Casimir inequalities for a spin-(½, ½, 1, ½, ½) Heisenberg strip with five sites, one triangle and one pendant spin per cell

Each cell n ∈ ℤ has spins aₙ, bₙ, cₙ, dₙ and fₙ of lengths ½, ½, 1, ½ and ½ (ħ = 1), and

H = Σₙ [aₙ·bₙ + aₙ·cₙ + bₙ·cₙ + bₙ·fₙ + fₙ·bₙ₊₁ + cₙ·dₙ].

Bound the ground-state energy per cell, e, in exact rationals by adding angular momenta.

Bounds and percentage ranges are rounded outwards (lower ends down, upper ends up), but a fraction's decimal after ≈ is rounded to the nearest. The gap and percentages come from the printed bounds.

Averaged over n, let x = ⟨aₙ·bₙ⟩, y = ⟨aₙ·cₙ⟩, z = ⟨bₙ·cₙ⟩, u = ⟨bₙ·fₙ + fₙ·bₙ₊₁⟩/2 and v = ⟨cₙ·dₙ⟩, so that e = x + y + z + 2u + v. A block here is two groups of spins, with one coupling inside each and one between them. The pairs in a group of total length A add up to [A(A + 1) − Σs(s + 1)]/2, and groups of lengths A ≥ B have a scalar product in [−B(A + 1), AB]. A block's lowest level, averaged over its images under the lattice's symmetries, is a linear inequality on the means, and a linear program combines these.

Single bonds give x ≥ −3/4, y ≥ −1, z ≥ −1, u ≥ −3/4 and v ≥ −1, so e ≥ −3/4 − 1 − 1 − 3/2 − 1 = −21/4 = −5.25.

Blocks of three spins:
- With b₁ + c₁ of length ½ or 3/2, 3 a₁·(b₁ + c₁) + b₁·c₁ is at least −9/4 − 1 = −13/4 or −15/4 + 1/2 = −13/4, so 3x + 3y + z ≥ −13/4 (the last optimum had −25/4).
- b₁·(c₁ + f₁) ≥ −½×(3/2 + 1), so z + u ≥ −5/4 (was −7/4).
- f₁·(b₁ + b₂) ≥ −½×(1 + 1), so u ≥ −1/2 (was −3/4).
Then e = (1/3)(3x + 3y + z) + (2/3)(z + u) + (4/3)u + v ≥ −13/12 − 5/6 − 2/3 − 1 = −43/12 ≈ −3.5833. An optimal point is x = 1/12, y = −11/12, z = −3/4, u = −1/2, v = −1.

Blocks of four spins:
- b₂·(f₁ + c₂ + f₂) ≥ −½×(2 + 1), so z + 2u ≥ −3/2 (was −7/4).
Then e = (1/3)(3x + 3y + z) + (2/3)(z + 2u) + (2/3)u + v ≥ −13/12 − 1 − 1/3 − 1 = −41/12 ≈ −3.4167. An optimal point is x = −1/12, y = −5/6, z = −1/2, u = −1/2, v = −1. Such blocks of five or six gain nothing in x, y, z, u and v alone.

Bring in the uncoupled p = ⟨bₙ·dₙ⟩, which must cancel in the end:
- With b₁ + c₁ of length ½ or 3/2, (a₁ + d₁)·(b₁ + c₁) + b₁·c₁ is at least −1 − 1 = −2 or −5/2 + 1/2 = −2, so x + y + z + v + p ≥ −2.
- b₁·d₁ ≤ ½×½, so p ≤ 1/4.
Then e = (x + y + z + v + p) + 2u − p ≥ −2 − 1 − 1/4 = −13/4 = −3.25. An optimal point is x = −1/4, y = −1/2, z = −1/2, u = −1/2, v = −1, p = 1/4.

All two-group blocks of up to six among seven consecutive spins (ordered a₁, b₁, c₁, d₁, f₁, a₂, …), with 23 unknowns, stay at −13/4. The uncoupled p was picked with hindsight, by trying subsets of the means in this program's certificate.

From above, take products of blocks in which two groups at full length are coupled to their least total spin. The projection theorem gives the moments, and a bond between blocks has their product. Periods of 1 and 2 cells were searched.
- Single spins, repeated every cell: point a₁, b₁, d₁ up and c₁, f₁ down. Then x = 1/4, y = −1/2, z = −1/2, u = −1/4 and v = −1/2, so e ≤ −7/4 = −1.75.
- Pairs, repeated every cell: couple c₁ with a₁ to total spin ½, pointing up, so that ⟨a₁·c₁⟩ = −1, ⟨cᶻ₁⟩ = 2/3 and ⟨aᶻ₁⟩ = −1/6; point f₁ up and b₁, d₁ down. Then x = 1/12, y = −1, z = −1/3, u = −1/4 and v = −1/3, so e ≤ −25/12 ≈ −2.0833.
- Up to five spins, repeated every cell: couple a₁ + d₁ (spin 1) with c₁ to a singlet, so that, for example, ⟨a₁·c₁⟩ = −1; couple f₁ with b₂ to a singlet, so that ⟨f₁·b₂⟩ = −3/4. Then x = 0, y = −1, z = 0, u = (−3/4 + 0)/2 = −3/8 and v = −1, so e ≤ −11/4 = −2.75.

Numerically, weighted clusters of 11 spins certify e ≥ −3.038 (0.1 s for the best cluster tried), and a matrix-product state of bond dimension 32 certifies e ≤ −2.992 (2 s). The gap between the rational bounds −13/4 and −11/4 is 0.500, about 17% of |e| ≈ 2.992. By the numerical bounds, the rational lower bound's own error is 42 to 52% of that gap.

The matrix-product state has x = 0.125, y = −0.988, z = −0.359, u = −0.416, v = −0.938 and p = 0.170 (uncertified). Its excess over −13/4 is the sum of each inequality's slack times its multiplier:

inequality | slack | multiplier | product
x + y + z + v + p ≥ −2 | 0.010 | 1 | 0.010
u ≥ −1/2 | 0.084 | 2 | 0.168
p ≤ 1/4 | 0.080 | 1 | 0.080

These products, from the rounded means, add up to 0.258.